Handy–Bessis bounds for a symmetric top in the potential 40 cos θ + 30 cos³θ, with M = 1 and K = −1

A symmetric top, whose axis is at an angle θ to a field, has H = J² + V with V = 40 cos θ + 30 cos³θ. Energies are in units of the rotational constant B, and leave out the constant (A − B)K². The angular momentum is M = 1 about the field and K = −1 about the axis, and J is not truncated. Bound the lowest level of this sector, E₀.

Bounds, including derived ones, are rounded outwards (lower ones down, upper ones up). Widths and widening factors come from the printed numbers.

Let z = cos θ, with a prime for d/dz. The lowest state has no node, so μₜ = ∫zᵗ Gψ dz, with G = (1 − z), are the moments of a positive measure. For a test function Gh, (H − E)Gh = GR with
  R = (z² − 1)h″ + (4z + 2)h′ + (30z³ + 40z + 2 − E)h.
At E = E₀, ∫GRψ dz = 0. Taking h = zᵗ gives
  30μₜ₊₃ + 40μₜ₊₁ + [(t + 1)(t + 2) − E]μₜ + 2tμₜ₋₁ − t(t − 1)μₜ₋₂ = 0
With μ₀ = 1, in terms of E, μ₁ and μ₂,
  μ₃ = (−2 + E − 40μ₁)/30
  μ₄ = (−2 − 6μ₁ + Eμ₁ − 40μ₂)/30
  μ₅ = (14 − 4E + 148μ₁ − 36μ₂ + 3Eμ₂)/90
  μ₆ = (120 − 22E + E² + 1220μ₁ − 80Eμ₁ + 1420μ₂)/900

Their Hankel matrix must be positive, also when weighted by 1 − z². For instance,
  μ₂μ₄ − μ₃² = (−4 + 4E − E² − 160μ₁ + 80Eμ₁ − 60μ₂ − 1600μ₁² − 180μ₁μ₂ + 30Eμ₁μ₂ − 1200μ₂²)/900 ≥ 0
Where that fails, some h has R > 0, which the integral above forbids at E₀. At E = −60,
  h = −z³ + 10z² + 16z + 6.6
  h′ = −3z² + 20z + 16
  h″ = −6z + 20
  R = −30z⁶ + 300z⁵ + 440z⁴ + 518z³ + 1354z² + 1366z + 421.2
R is positive for −1 < z < 1. As h > 0 too, the local energy E + R/h exceeds E, and E₀ > −60 (Barta).
At E = −54.17,
  h = −z⁷ − z⁶ + 2z⁵ + 4.8z⁴ + 3.97z³ + 1.73z² + 0.4256z + 0.0571
  h′ = −7z⁶ − 6z⁵ + 10z⁴ + 19.2z³ + 11.91z² + 3.46z + 0.4256
  h″ = −42z⁵ − 30z⁴ + 40z³ + 57.6z² + 23.82z + 3.46
  R = −30z¹⁰ − 30z⁹ + 20z⁸ − 22.17z⁷ + 74.93z⁶ + 466.24z⁵ + 625.584z⁴ + 363.7679z³ + 97.7181z² + 10.992352z + 0.598507
R is positive for −1 < z < 1. Also h > 0, so E₀ > −54.17.
At E = −50,
  h = z³ + 1.7z² + 1.04z + 0.236
  h′ = 3z² + 3.4z + 1.04
  h″ = 6z + 3.4
  R = 30z⁶ + 51z⁵ + 71.2z⁴ + 145.08z³ + 153z² + 68.48z + 10.952
R is positive for −1 < z < 1, with minimum 0.021 at z ≈ −0.882. Here h changes sign at z ≈ −0.684. Kept only where h < 0, so that hR < 0, the test function is a trial state of energy below E, so E₀ < −50.
At E = −53.5,
  h = z⁵ + 2.5z⁴ + 2.6z³ + 1.37z² + 0.39z + 0.0546
  h′ = 5z⁴ + 10z³ + 7.8z² + 2.74z + 0.39
  h″ = 20z³ + 30z² + 15.6z + 2.74
  R = 30z⁸ + 75z⁷ + 118z⁶ + 236.6z⁵ + 334.45z⁴ + 247.538z³ + 90.935z² + 15.269z + 1.0703
R is positive for −1 < z < 1, with minimum 0.0017 at z ≈ −0.931. Here h changes sign at z ≈ −0.561, so E₀ < −53.5.
The table has the best bounds found as more moments are used, each with an exactly checked h. Diagonalization guides the search for E. The interval's width is relative to the first excitation energy in this sector, E₁ − E₀ ≈ 26.9.

moments up to | matrix size | E₀ | width | seconds
z⁴ | 3 | [−68, −21] | 1.7 | 0.05
z⁶ | 4 | [−58.1, −50.9] | 0.27 | 0.04
z⁸ | 5 | [−54.8, −53.64] | 0.043 | 0.05
z¹⁰ | 6 | [−54.14, −53.998] | 0.0053 | 0.06
z¹² | 7 | [−54.055, −54.0419] | 4.9×10⁻⁴ | 0.08
z¹⁴ | 8 | [−54.0474, −54.04634] | 3.9×10⁻⁵ | 0.07
z¹⁶ | 9 | [−54.046785, −54.046714] | 2.6×10⁻⁶ | 0.1
z²⁰ | 11 | [−54.0467429, −54.0467426] | 1.1×10⁻⁸ | 0.1

With moments up to z⁸: leaving out the matrix weighted by 1 − z² widens the interval to [−88, −53.64], by a factor of 30.

Let E* be the lowest level for M = 2. With test functions (1 − z)^(3/2) (1 + z)^(1/2) h,
  R = (z² − 1)h″ + (6z + 2)h′ + (30z³ + 40z + 6 − E)h
  30μₜ₊₃ + 40μₜ₊₁ + [(t + 2)(t + 3) − E]μₜ + 2tμₜ₋₁ − t(t − 1)μₜ₋₂ = 0
  μ₃ = (−6 + E − 40μ₁)/30
  μ₄ = (−2 − 12μ₁ + Eμ₁ − 40μ₂)/30
  μ₅ = (30 − 4E + 148μ₁ − 60μ₂ + 3Eμ₂)/90
At E = −38.6,
  h = −z⁷ + 3z⁵ + 4z⁴ + 2z³ + 0.55z² + 0.111z + 0.0315
  h′ = −7z⁶ + 15z⁴ + 16z³ + 6z² + 1.1z + 0.111
  h″ = −42z⁵ + 60z³ + 48z² + 12z + 1.1
  R = −30z¹⁰ + 50z⁸ − 8.6z⁷ + 166z⁶ + 502.3z⁵ + 435.73z⁴ + 132.145z³ + 0.67z² − 2.9234z + 0.5269
R is positive for −1 < z < 1, with minimum 5.1×10⁻⁴ at z ≈ −0.825. Also h > 0, so E* > −38.6.
At E = −37,
  h = z⁵ + 2z⁴ + 1.8z³ + 0.85z² + 0.25z + 0.041
  h′ = 5z⁴ + 8z³ + 5.4z² + 1.7z + 0.25
  h″ = 20z³ + 24z² + 10.8z + 1.7
  R = 30z⁸ + 60z⁷ + 94z⁶ + 198.5z⁵ + 247.5z⁴ + 151.83z³ + 45.25z² + 6.49z + 0.563
R is positive for −1 < z < 1, with minimum 0.010 at z ≈ −0.848. Here h changes sign at z ≈ −0.453, so E* < −37.
Moments up to z²⁰ put E* in [−38.2419140, −38.2419135], and E* − E₀ in [15.8048286, 15.8048294].